# Anderson's bound from overlapping clusters, with boundary terms: 8 electrons in 9 orbitals of the pentadienyl cation with the three bonds at C5 in one plane

The pentadienyl cation (C₅H₇⁺, SMILES C=C[CH+]C=C, with its heavy atoms numbered from the left), with the three bonds at C5 in one plane. Bond lengths in Å: C1–C2, C4–C5 1.36; C2–C3, C3–C4 1.40; C4–H10, C5–H11 1.08. We keep 8 electrons in 9 atom-centred combinations of RHF/6-31G orbitals, and freeze the other 28. They are 1 = sp(C5→H11), 2 = s(H11), 3 = sp(C4→H10), 4 = s(H10), 5 = p(C3), 6 = p(C4), 7 = p(C5), 8 = p(C1), 9 = p(C2). Only the Coulomb integrals (pp|qq) and the larger exchange integrals (pq|pq) are kept, and the mean field of the others is included in h. Off-diagonal elements of h that are smaller than 40 millihartree are dropped.

H = Σ h_pq E_pq + ½ Σ (pq|rs) (E_pq E_rs − δ_qr E_ps), where E_pq = a†_p↑ a_q↑ + a†_p↓ a_q↓. It is defined by these rounded integrals, in units of 10 millihartree, with h_pq = h_qp and (pq|rs) = (qp|rs) = (rs|pq). Any others are zero.
h11 = −282, h22 = −223, h33 = −305, h44 = −237, h55 = −230, h66 = −288, h77 = −265, h88 = −158, h99 = −198, h12 = −41, h13 = 11, h34 = −42, h56 = −14, h59 = −14, h67 = −14, h89 = −14
(11|11) = 82, (11|22) = 50, (11|33) = 30, (11|44) = 22, (11|55) = 21, (11|66) = 31, (11|77) = 62, (11|88) = 11, (11|99) = 14, (22|22) = 83, (22|33) = 21, (22|44) = 16, (22|55) = 19, (22|66) = 23, (22|77) = 38, (22|88) = 10, (22|99) = 13, (33|33) = 82, (33|44) = 50, (33|55) = 31, (33|66) = 63, (33|77) = 31, (33|88) = 14, (33|99) = 21, (44|44) = 82, (44|55) = 23, (44|66) = 38, (44|77) = 23, (44|88) = 13, (44|99) = 19, (55|55) = 64, (55|66) = 32, (55|77) = 21, (55|88) = 21, (55|99) = 32, (66|66) = 63, (66|77) = 33, (66|88) = 14, (66|99) = 20, (77|77) = 62, (77|88) = 11, (77|99) = 14, (88|88) = 62, (88|99) = 33, (99|99) = 63
(17|17) = 7, (36|36) = 7

Proved bounds are rounded outwards, and the gaps between them come from the printed numbers. Means, estimates and other approximate numbers below are rounded one at a time, so a list of them can miss its exact total in the last digit, and one that shows as zero may just be small. The bounds and gains that are used to compare choices come from unrounded coefficients, so a proof with rounded ones can differ from them. Choices that are combined are tuned again together, so their gains do not simply add.

The aim is to bound the lowest energy E of 8 electrons from below. If H is a sum of terms H_c on small clusters, and each has the lowest level e_c, then every H_c − e_c is a sum of squares, and E ≥ Σ e_c. Let z1 = E_11 − 1 be the excess of electrons in orbital 1, S1 its spin, T12 = E_12 + E_21 a hop and P12 = (E_12² + E_21²)/2 a pair hop, and so on.

## A trial state

For an upper bound use a Gutzwiller state ψ. Start from the determinant with these molecular orbitals, given as unnormalized combinations of orbitals 1 to 9:
two electrons in each of (20, 19, −1, 1, 0, 0, 0, 0, 0), (−1, 1, 20, 19, 0, 0, 0, 0, 0), (0, 0, 0, 0, 11, 20, 19, −3, 0) and (0, 0, 0, 0, 12, 0, −4, 19, 20)
Expand it in occupations of the original orbitals, and multiply each term by g_p for every doubly occupied p, with g = (0.95, 0.7, 0.95, 0.75, 0.65, 0.85, 0.45, 0.45, 0.85).
Summing exactly over its determinants gives ⟨z⟩ ≈ (0.16, −0.16, 0.14, −0.14, −0.41, 0.01, −0.28, −0.31, −0.02) and E ≤ −1422.31.

## Making H short-ranged

Choose a few clusters so that every hop and exchange integral lies in one, preferring those whose couplings are strong and share an orbital: A = {1, 2, 3}, B = {1, 2, 7}, C = {1, 3, 4}, D = {3, 4, 6}, F = {5, 6, 7}, G = {5, 6, 9} and K = {5, 8, 9}. We allow at most seven clusters of three orbitals, and stop sooner if an extra one would add little in that respect.
In terms of the z, H has the constant −1255, the linear terms −3.5 z1 + 8.5 z2 − 6.5 z3 + 8 z4 + 2 z5 − 6 z6 − 4.5 z7 − 0.5 z9, and the repulsion ½ Σ J_pq z_p z_q, with J_pq = (pp|qq) − ½ (pq|pq) for p ≠ q and J_pp = (pp|pp). An exchange integral also contributes (pq|pq)(P_pq − 2 S_p·S_q). The repulsion reaches beyond the clusters, so split it into a part that fits inside them and a long-ranged part W(z) that is a sum of squares when the charges add up to zero. The more is kept inside, the less is lost with W. Tuned numerically for clusters that share each term equally, and rounded, the part inside is
10.1 z1² + 18.9 z2² + 4.7 z3² + 19.9 z4² + 17.7 z5² + 6.2 z6² + 8.6 z7² + 19 z8² + 16.5 z9² − 1.4 z1 z2 + 3.3 z1 z3 − 0.4 z1 z4 + 16 z1 z7 + z2 z3 + 5.7 z2 z7 − 4.9 z3 z4 + 12 z3 z6 + 3.2 z4 z6 − 0.9 z5 z6 − 5.4 z5 z7 + 2.6 z5 z8 + 9.9 z5 z9 − 9.5 z6 z7 + 1.7 z6 z9 + 6.2 z8 z9
Exact elimination shows that the rest, W, is nonnegative for charges that add up to zero. So W(z − m) ≥ 0 for m = (0.2, −0.2, 0.1, −0.1, −0.4, 0, −0.3, −0.3, 0), which is near ⟨z⟩ and has the same sum as z. Dropping that square leaves W(z) − W(z − m), which has at most a constant and terms that are linear in z. Since Σ z = −1, we can also take a tuned chemical potential μ = −31.5 from every linear term and put it in the constant, which matters because the number of electrons in a cluster is not fixed. Then
H ≥ −1233.943 + 6.06 z1 + 21.35 z2 + 2.21 z3 + 22.05 z4 + 9.82 z5 − 1.74 z6 + 2.54 z7 + 13.94 z8 + 10.32 z9 + 10.1 z1² + 18.9 z2² + 4.7 z3² + 19.9 z4² + 17.7 z5² + 6.2 z6² + 8.6 z7² + 19 z8² + 16.5 z9² − 1.4 z1 z2 + 3.3 z1 z3 − 0.4 z1 z4 + 16 z1 z7 + z2 z3 + 5.7 z2 z7 − 4.9 z3 z4 + 12 z3 z6 + 3.2 z4 z6 − 0.9 z5 z6 − 5.4 z5 z7 + 2.6 z5 z8 + 9.9 z5 z9 − 9.5 z6 z7 + 1.7 z6 z9 + 6.2 z8 z9 − 41 T12 + 11 T13 − 14 S1·S7 + 7 P17 − 42 T34 − 14 S3·S6 + 7 P36 − 14 T56 − 14 T59 − 14 T67 − 14 T89

## Equal shares

Divide each term about equally among the clusters that contain it:
HA = 2 z1 + 10.7 z2 + 0.7 z3 + 3.4 z1² + 9.4 z2² + 1.6 z3² − 0.7 z1 z2 − 20.5 T12 + 1.6 z1 z3 + 5.5 T13 + z2 z3
HB = 2 z1 + 10.65 z2 + 1.3 z7 + 3.4 z1² + 9.5 z2² + 4.3 z7² − 0.7 z1 z2 − 20.5 T12 + 16 z1 z7 − 14 S1·S7 + 7 P17 + 5.7 z2 z7
HC = 2.06 z1 + 0.7 z3 + 11 z4 + 3.3 z1² + 1.6 z3² + 9.9 z4² + 1.7 z1 z3 + 5.5 T13 − 0.4 z1 z4 − 2.5 z3 z4 − 21 T34
HD = 0.81 z3 + 11.05 z4 − 0.6 z6 + 1.5 z3² + 10 z4² + 2.1 z6² − 2.4 z3 z4 − 21 T34 + 12 z3 z6 − 14 S3·S6 + 7 P36 + 3.2 z4 z6
HF = 3.3 z5 − 0.6 z6 + 1.24 z7 + 5.9 z5² + 2.1 z6² + 4.3 z7² − 0.5 z5 z6 − 7 T56 − 5.4 z5 z7 − 9.5 z6 z7 − 14 T67
HG = 3.3 z5 − 0.54 z6 + 5.2 z9 + 5.9 z5² + 2 z6² + 8.3 z9² − 0.4 z5 z6 − 7 T56 + 5 z5 z9 − 7 T59 + 1.7 z6 z9
HK = 3.22 z5 + 13.94 z8 + 5.12 z9 + 5.9 z5² + 19 z8² + 8.2 z9² + 2.6 z5 z8 + 4.9 z5 z9 − 7 T59 + 6.2 z8 z9 − 14 T89

| cluster | lowest level, rounded down, with its three best numbers of electrons |
| --- | --- |
| A | −36.95 with 2 (singlet); −37.02 with 3 (doublet); −34.14 with 4 (singlet) |
| B | −35.89 with 2 (singlet); −35.9 with 3 (doublet); −29.5 with 4 (singlet) |
| C | −37.94 with 2 (singlet); −37.85 with 3 (doublet); −32.09 with 4 (singlet) |
| D | −36.94 with 2 (singlet); −36.98 with 3 (doublet); −34.37 with 4 (singlet) |
| F | −24.03 with 2 (singlet); −24.05 with 3 (doublet); −19.65 with 4 (singlet) |
| G | −14.3 with 2 (singlet); −15.45 with 3 (doublet); −11.94 with 4 (singlet) |
| K | −22.85 with 2 (singlet); −22.92 with 3 (doublet); −13.03 with 4 (singlet) |

So E ≥ −1233.943 − 37.02 − 35.9 − 37.94 − 36.98 − 24.05 − 15.45 − 22.92 = −1444.203.

## Where the clusters disagree

The bound can be low because we dropped a square, or because the separate ground states of the clusters fail to fit together into one state of all the electrons. To fit, they must at least agree about the orbitals that they share. We compare seven types of operator on those orbitals: charges, squared charges, products of charges, hops, spin couplings, pair hops and hops times charges, by which we mean (z_p + z_q) T_pq. Here are the means in those ground states, for up to three operators of each type, on which they differ most.

| operator | in each cluster | in ψ |
| --- | --- | --- |
| z1 | 0.13 in A, 0.14 in B, −0.87 in C | 0.16 |
| z6 | 0.00 in D, 0.05 in F, 0.17 in G | 0.01 |
| z9 | −0.13 in G, 0.09 in K | −0.02 |
| z1² | 0.44 in A, 0.42 in B, 0.87 in C | 0.42 |
| z3² | 0.08 in A, 0.46 in C, 0.43 in D | 0.43 |
| z6² | 0.00 in D, 0.40 in F, 0.33 in G | 0.37 |
| z1 z3 | −0.04 in A, −0.21 in C | 0.02 |
| T13 | −0.56 in A, −0.78 in C | −0.20 |
| (z1 + z3) T13 | −0.13 in A, 0.33 in C | −0.04 |
| S3·S4 | −0.35 in C, −0.42 in D | −0.42 |
| P34 | 0.34 in C, 0.40 in D | 0.40 |
| z5 z6 | −0.10 in F, −0.23 in G | −0.12 |
| T56 | 0.85 in F, 1.40 in G | 1.02 |
| S5·S6 | −0.11 in F, −0.25 in G | −0.12 |
| P56 | 0.09 in F, 0.20 in G | 0.09 |
| (z5 + z6) T56 | −0.02 in F, 0.14 in G | −0.30 |
| z5 z9 | −0.19 in G, −0.10 in K | −0.12 |
| T59 | 1.31 in G, 0.86 in K | 1.07 |
| S5·S9 | −0.23 in G, −0.12 in K | −0.13 |
| P59 | 0.18 in G, 0.09 in K | 0.09 |
| (z5 + z9) T59 | −0.18 in G, 0.13 in K | −0.34 |

Adding x times an operator to one cluster and taking it from another leaves the sum unchanged. To first order it raises the bound by x times the difference of the means, so it should be added where its mean is larger. But that holds only until another level of a cluster becomes its lowest, which can be almost at once, as tuning μ tends to leave two levels nearly tied. So the means are only a guide. Even operators that aren't in H can be moved.

Here is the bound when some types of operator may be moved in the best way, with μ and the split of the repulsion tuned again each time (computed, not proved). With exactly equal shares it is about −1443.88, and all the types together would give about −1432.90. To find which of them matter, add them one at a time, best first. Stop at four, or once all the rest would gain less than 1 millihartree or 8% of the remaining gap to the upper bound. Besides rounding, two things can make a proof fall short of these bounds: its tuning favours small coefficients, and leaves W a safety margin.

Alone: charges, −1440.23; squared charges, −1440.67; products of charges, −1443.24; hops, −1442.22; spin couplings, −1443.03; pair hops, −1443.28; hops times charges, −1442.94. Take the charges.

Adding next: squared charges, −1434.96; products of charges, −1440.09; hops, −1439.50; spin couplings, −1439.54; pair hops, −1439.95; hops times charges, −1439.12. Take the squared charges.

Adding next: products of charges, −1434.60; hops, −1433.64; spin couplings, −1434.31; pair hops, −1434.31; hops times charges, −1434.70. Take the hops.

## A second bound

Tuned again for that choice, and rounded, the part inside is
26.8 z1² + 34.1 z2² + 17.8 z3² + 25.7 z4² + 16.8 z5² + 12.5 z6² + 18 z7² + 24.6 z8² + 21.3 z9² + 30.5 z1 z2 − 1.3 z1 z3 − 1.8 z1 z4 + 31.8 z1 z7 − 1.1 z2 z3 + 19.3 z2 z7 + 14.2 z3 z4 + 19.5 z3 z6 + 8.6 z4 z6 + 2.4 z5 z6 − 0.9 z5 z7 + 4.7 z5 z8 + 10.3 z5 z9 + 2.4 z6 z7 + 1.1 z6 z9 + 17.3 z8 z9
Exact elimination shows that the new W is also nonnegative for charges that add up to zero. With the same m, and μ = −31,
H ≥ −1232.601 + 10.32 z1 + 24.84 z2 + 1.5 z3 + 21.08 z4 + 10.58 z5 + 2.44 z6 + 9.04 z7 + 17.64 z8 + 13.31 z9 + 26.8 z1² + 34.1 z2² + 17.8 z3² + 25.7 z4² + 16.8 z5² + 12.5 z6² + 18 z7² + 24.6 z8² + 21.3 z9² + 30.5 z1 z2 − 1.3 z1 z3 − 1.8 z1 z4 + 31.8 z1 z7 − 1.1 z2 z3 + 19.3 z2 z7 + 14.2 z3 z4 + 19.5 z3 z6 + 8.6 z4 z6 + 2.4 z5 z6 − 0.9 z5 z7 + 4.7 z5 z8 + 10.3 z5 z9 + 2.4 z6 z7 + 1.1 z6 z9 + 17.3 z8 z9 − 41 T12 + 11 T13 − 14 S1·S7 + 7 P17 − 42 T34 − 14 S3·S6 + 7 P36 − 14 T56 − 14 T59 − 14 T67 − 14 T89

Letting the charges, squared charges and hops move, and rounding, gives
HA = 6.3 z1 + 12.6 z2 − 0.7 z3 + 9 z1² + 16.6 z2² + 15.3 z1 z2 − 14.7 T12 − 0.7 z1 z3 + 4.7 T13 − 1.1 z2 z3
HB = 4.8 z1 + 12.24 z2 − 1.4 z7 + 17.7 z1² + 17.5 z2² + z7² + 15.2 z1 z2 − 26.3 T12 + 31.8 z1 z7 − 14 S1·S7 + 7 P17 + 19.3 z2 z7
HC = −0.78 z1 + 0.2 z3 + 10.2 z4 + 0.1 z1² + 9.2 z3² + 12.5 z4² − 0.6 z1 z3 + 6.3 T13 − 1.8 z1 z4 + 7.1 z3 z4 − 22 T34
HD = 2 z3 + 10.88 z4 − 2 z6 + 8.6 z3² + 13.2 z4² + 1.1 z6² + 7.1 z3 z4 − 20 T34 + 19.5 z3 z6 − 14 S3·S6 + 7 P36 + 8.6 z4 z6
HF = 2.2 z5 + 3.7 z6 + 10.44 z7 + 5.1 z5² + 10.7 z6² + 17 z7² + 1.2 z5 z6 − 11.8 T56 − 0.9 z5 z7 + 2.4 z6 z7 − 14 T67
HG = 4.4 z5 + 0.74 z6 + 2 z9 + 4.6 z5² + 0.7 z6² + 1.9 z9² + 1.2 z5 z6 − 2.2 T56 + 5.2 z5 z9 − 1.4 T59 + 1.1 z6 z9
HK = 3.98 z5 + 17.64 z8 + 11.31 z9 + 7.1 z5² + 24.6 z8² + 19.4 z9² + 4.7 z5 z8 + 5.1 z5 z9 − 12.6 T59 + 17.3 z8 z9 − 14 T89

| cluster | lowest level, rounded down, with its three best numbers of electrons |
| --- | --- |
| A | −26.32 with 2 (singlet); −26.37 with 3 (doublet); −26.41 with 4 (singlet) |
| B | −44.35 with 2 (singlet); −44.36 with 3 (doublet); −44.3 with 4 (singlet) |
| C | −39.57 with 2 (singlet); −39.65 with 3 (doublet); −39.67 with 4 (singlet) |
| D | −34.48 with 2 (singlet); −34.51 with 3 (doublet); −34.48 with 4 (singlet) |
| F | −26.14 with 2 (singlet); −26.14 with 3 (doublet); −17.31 with 4 (singlet) |
| G | −4.31 with 2 (singlet); −4.32 with 3 (doublet); −2.76 with 4 (singlet) |
| K | −25.9 with 2 (singlet); −25.91 with 3 (doublet); −11.58 with 4 (singlet) |

So E ≥ −1232.601 − 26.41 − 44.36 − 39.67 − 34.51 − 26.14 − 4.32 − 25.91 = −1433.921.

The lower bound is at most 11.62 below the upper bound. Evaluating each nonnegative part in ψ shows where that slack lies.

| part | slack |
| --- | --- |
| the dropped square W(z − m) | 4.79 |
| cluster A, above its lowest level | 0.47 |
| cluster B, above its lowest level | 1.21 |
| cluster C, above its lowest level | 0.54 |
| cluster D, above its lowest level | 1.17 |
| cluster F, above its lowest level | 1.08 |
| cluster G, above its lowest level | 1.27 |
| cluster K, above its lowest level | 1.06 |
| rounding of the total and of the rows above | 0.03 |

## Result

So, rounding outwards, −1433.93 ≤ E ≤ −1422.31 is proved for this Hamiltonian. The window is 11.62 wide (about 116 millihartree). Diagonalizing in floating point gives E ≈ −1423.59, which isn't part of the proof.